Barta bounds for the even (0,0) level of charges 2 and 1 in a plane at R = 1.2

An electron in ℝ² has H = −½Δ − 2/r_A − 1/r_B in atomic units, with A and B fixed 1.2 apart. With ξ = (r_A+r_B)/1.2 and η = (r_B−r_A)/1.2, the even (0,0) state is f(ξ)g(η), where f has no node and g has no node. We enclose its energy E without any integral.

Bounds are rounded outwards (lower ones down, upper ones up). Gaps come from the printed bounds.

The atomic ψ = exp(−4r_A) has Hψ/ψ = −8 − 1/r_B, which has no floor. With both cusps, exp(−4r_A − 2r_B) has Hψ/ψ = −10 − 8cos θ, where AB subtends θ at the electron, so −18 ≤ E ≤ −2.

For E = −(25/18)p², 2r_Ar_B(H−E) acts on fg as the sum of
X = −(ξ²−1)∂² − ξ∂ + p²(ξ²−1) − 3.6ξ and Y = −(1−η²)∂² + η∂ + p²(1−η²) − 1.2η.
X's lowest eigenvalue α and Y's lowest β grow with p and cancel at this level, so α + β ≥ 0 at some p proves E ≥ −(25/18)p². By Barta's inequality they lie within the ranges of Xf/f and Yg/g for positive trial functions.

From below, take p = 2.54, t = (ξ−1)/(ξ+1) in [0,1), and f = (ξ+1)^(0.209) e^(−2.54ξ)h(t). Then Xf/f has the term (5.08×0.709 − 3.6)ξ ≥ 0.00172, and the rest is −1.1662 + 0.0608t − [t(1−t)²h″ + (0.5 − 11.742t + 1.082t²)h′]/h. Put h = exp(∫v dt) with v = −0.005. That makes the rest
−1.1637 + 0.0021t + 0.0055t² − (3×10⁻⁵)t³,
which runs from −1.1637 at t = 0 to −1.1562 at 1. Adding the ξ term's 0.00172, α ≥ −1.162.
Put g = exp(∫v dη) with v = 1.754 + 1.165η − 0.554η². Then Yg/g = 6.4516 − 1.2η − 6.4516η² − (1−η²)(4.2415 + 2.9788η − 0.5862η² − 1.2908η³ + 0.3069η⁴) + η(1.754 + 1.165η − 0.554η²)
= 2.2101 − 2.4248η − 0.4589η² + 3.7156η³ − 0.8931η⁴ − 1.2908η⁵ + 0.3069η⁶,
whose turning and end values are 1.1650 at η = −1, 2.8631 at −0.42, 1.1661 at 0.73, 1.1798 at 0.91 and 1.1650 at 1. So β ≥ 1.165, α + β ≥ 0.003, and E ≥ −(25/18)(2.54)² ≥ −8.97. Here and below, coefficients are shown rounded, but each step and value uses the exact ones.

From above, take p = 2.522, and f = (ξ+1)^(0.213) e^(−2.522ξ)h(t). Then Xf/f has the term (5.044×0.713 − 3.6)ξ ≤ −0.003628, and the rest is −1.1809 + 0.0611t − [t(1−t)²h″ + (0.5 − 11.662t + 1.074t²)h′]/h. Put h = exp(∫v dt) with v = −0.006. That makes the rest
−1.1779 − 0.0089t + 0.0065t² − (4×10⁻⁵)t³,
whose turning and end values are −1.1779 at t = 0, −1.1809 at 0.69 and −1.1803 at 1. Adding the ξ term's −0.003628, α ≤ −1.181.
Put g = exp(∫v dη) with v = 2.246 + 0.187η − 0.056η². Then Yg/g = 6.3605 − 1.2η − 6.3605η² − (1−η²)(5.2315 + 0.7280η − 0.2166η² − 0.0209η³ + 0.0031η⁴) + η(2.246 + 0.187η − 0.056η²)
= 1.1290 + 0.3180η − 0.7254η² + 0.6929η³ − 0.2197η⁴ − 0.0209η⁵ + 0.0031η⁶,
whose turning and end values are −0.8030 at η = −1, 1.1790 at 0.47, 1.1778 at 0.75, 1.1779 at 0.87 and 1.1770 at 1. So β ≤ 1.179, α + β ≤ −0.002, and E ≤ −(25/18)(2.522)² ≤ −8.834.

At p = 2.54, α's floor −1.162 becomes −1.165 without the coefficient −0.005. At p = 2.54, β's floor 1.165 becomes −0.59 without the coefficient 1.754, 0.00 without the coefficient 1.165 and 0.26 without the coefficient −0.554. Without (ξ+1)^(0.209), Xf/f would fall like −1.06ξ and give no bound.

Tuning p and the polynomials in the two exponents, of the listed degrees in t and η, gives these bounds on E. It starts from a fit to the finite-difference results below. The slack is how far the floors lie under α and β at the true p.
degrees | lower | upper | gap/(−E) | slack under α, β | time
0, 0 | −32.3 | −3.1 | 330% | 0.003, 2 | 3 ms
0, 1 | −18.1 | −8.5 | 108% | 0.003, 1 | 30 ms
1, 2 | −9.53 | −8.83 | 7.9% | 2×10⁻⁵, 0.2 | 60 ms
1, 3 | −8.95 | −8.84 | 1.2% | 2×10⁻⁵, 0.03 | 60 ms
2, 4 | −8.873 | −8.851 | 0.25% | <10⁻⁶, 0.005 | 70 ms
3, 6 | −8.8572 | −8.8542 | 0.034% | <10⁻⁶, 0.0006 | 0.1 s
4, 8 | −8.8559 | −8.8544 | 0.017% | <10⁻⁶, 0.0002 | 0.2 s

Finite differences, uncertified, give E ≈ −8.85504 and α = −β ≈ −1.179. At degree 3, the best Yg/g touches its floor at −1.00 (weight 0.01), 0.73 (weight 0.40) and 1.00 (weight 0.59), the weights being the Lagrange multipliers of the search for the highest floor. As a distribution these have ⟨η⟩ = 0.87 and ⟨η²⟩ = 0.81, against the true 0.88 and 0.81.